Diamagnetism and the Landau bound combined

(a) A particle in the plane has H = Π² + V, where Π = p − A and ħ = 2m = 1. The field curl A is B = 9r/2, and V = r⁴ + r². Enclose its lowest energy E₀ over all angular momenta.
(b) As in (a), with B = 6r.

Bounds are rounded outwards (lower ones down, upper ones up). Gaps and percentages come from the rounded numbers as printed.

(a) As [Π₁, Π₂] = iB, Π² − B is a square. By the diamagnetic inequality also Π² ≥ div W − W² for any radial field W, with div W = W′ + W/r. Mixing them in shares θ and 1 − θ gives H ≥ U = V + θB + (1 − θ)(div W − W²).

θ = 1 has U = r⁴ + r² + 9r/2, and so E₀ ≥ 0.

θ = 0 with W = 3r²/10 + 7r/5 has
  U = r⁴ + r² + (−9r⁴/100 − 21r³/25 − 49r²/25 + 9r/10 + 14/5) = 91r⁴/100 − 21r³/25 − 24r²/25 + 9r/10 + 14/5
  U − 14/5 = 91r⁴/100 − 21r³/25 − 24r²/25 + 9r/10 = r(r − 1)²(91r/100 + 311/400) + (81/400)r(r − 7/9)² ≥ 0
so E₀ ≥ 14/5 = 2.8.

θ = 1/2 with W = 5r/2 + 1/6 has
  U = r⁴ + r² + (1/2)(9r/2) + (1/2)(−25r²/4 − 5r/6 + 179/36 + 1/(6r)) = r⁴ − 17r²/8 + 11r/6 + 179/72 + 1/(12r)
  r(U − 37/12) = r⁵ − 17r³/8 + 11r²/6 − 43r/72 + 1/12 = (r − 2/3)²[(r − 1/3)²(r + 5/3) + r²/3 + 5r/24] + r/648 + 1/972 ≥ 0
so E₀ ≥ 37/12 > 3.08.

Upper bound. Take A azimuthal, of size 3r²/2. Radial states see the potential 13r⁴/4 + r². The state ψ = e^(−ar²/2) has ⟨rⁿ⁺²⟩/⟨rⁿ⟩ = (n + 2)/(2a), and kinetic energy a. So ⟨H⟩ = a + 13/(2a²) + 1/a, which has a minimum near a = 2.49, and a = 5/2 gives E₀ ≤ 5/2 + 26/25 + 2/5 = 197/50 = 3.94.

So 3.08 ≤ E₀ ≤ 3.94, a gap of 27% of ⟨Π²⟩ (3.17). Numerically (uncertified) E₀ ≈ 3.899. On the same scale the lower bounds 0.00, 2.80 and 3.08 miss it by 123%, 35% and 26%, and the upper by 1.3%.

(b) θ = 1 has U = r⁴ + r² + 6r, and so E₀ ≥ 0.

θ = 0 with W = r²/4 + 3r/2 has
  U = r⁴ + r² + (−r⁴/16 − 3r³/4 − 9r²/4 + 3r/4 + 3) = 15r⁴/16 − 3r³/4 − 5r²/4 + 3r/4 + 3
  U − 21/8 = 15r⁴/16 − 3r³/4 − 5r²/4 + 3r/4 + 3/8 = r(r − 11/10)²(15r/16 + 21/16) + (161/320)(r − 5/6)² + r/2400 + 59/2304 ≥ 0
so E₀ ≥ 21/8 > 2.62.

θ = 1/2 with W = 13r/5 + 1/5 has
  U = r⁴ + r² + (1/2)·6r + (1/2)(−169r²/25 − 26r/25 + 129/25 + 1/(5r)) = r⁴ − 119r²/50 + 62r/25 + 129/50 + 1/(10r)
  r(U − 17/5) = r⁵ − 119r³/50 + 62r²/25 − 41r/50 + 1/10 = (r − 1/3)²[(r − 2/3)²(r + 2) + 79r/450 + 1/90] + 191r²/1350 + r/135 ≥ 0
so E₀ ≥ 17/5 = 3.4.

Upper bound. Take A azimuthal, of size 2r². Radial states see the potential 5r⁴ + r². The state ψ = e^(−ar²/2) has ⟨rⁿ⁺²⟩/⟨rⁿ⟩ = (n + 2)/(2a), and kinetic energy a. So ⟨H⟩ = a + 10/a² + 1/a, which has a minimum near a = 2.84, and a = 3 gives E₀ ≤ 3 + 10/9 + 1/3 = 40/9 < 4.45.

So 3.40 ≤ E₀ ≤ 4.45, a gap of 28% of ⟨Π²⟩ (3.77). Numerically (uncertified) E₀ ≈ 4.381. On the same scale the lower bounds 0.00, 2.62 and 3.40 miss it by 116%, 47% and 26%, and the upper by 1.8%.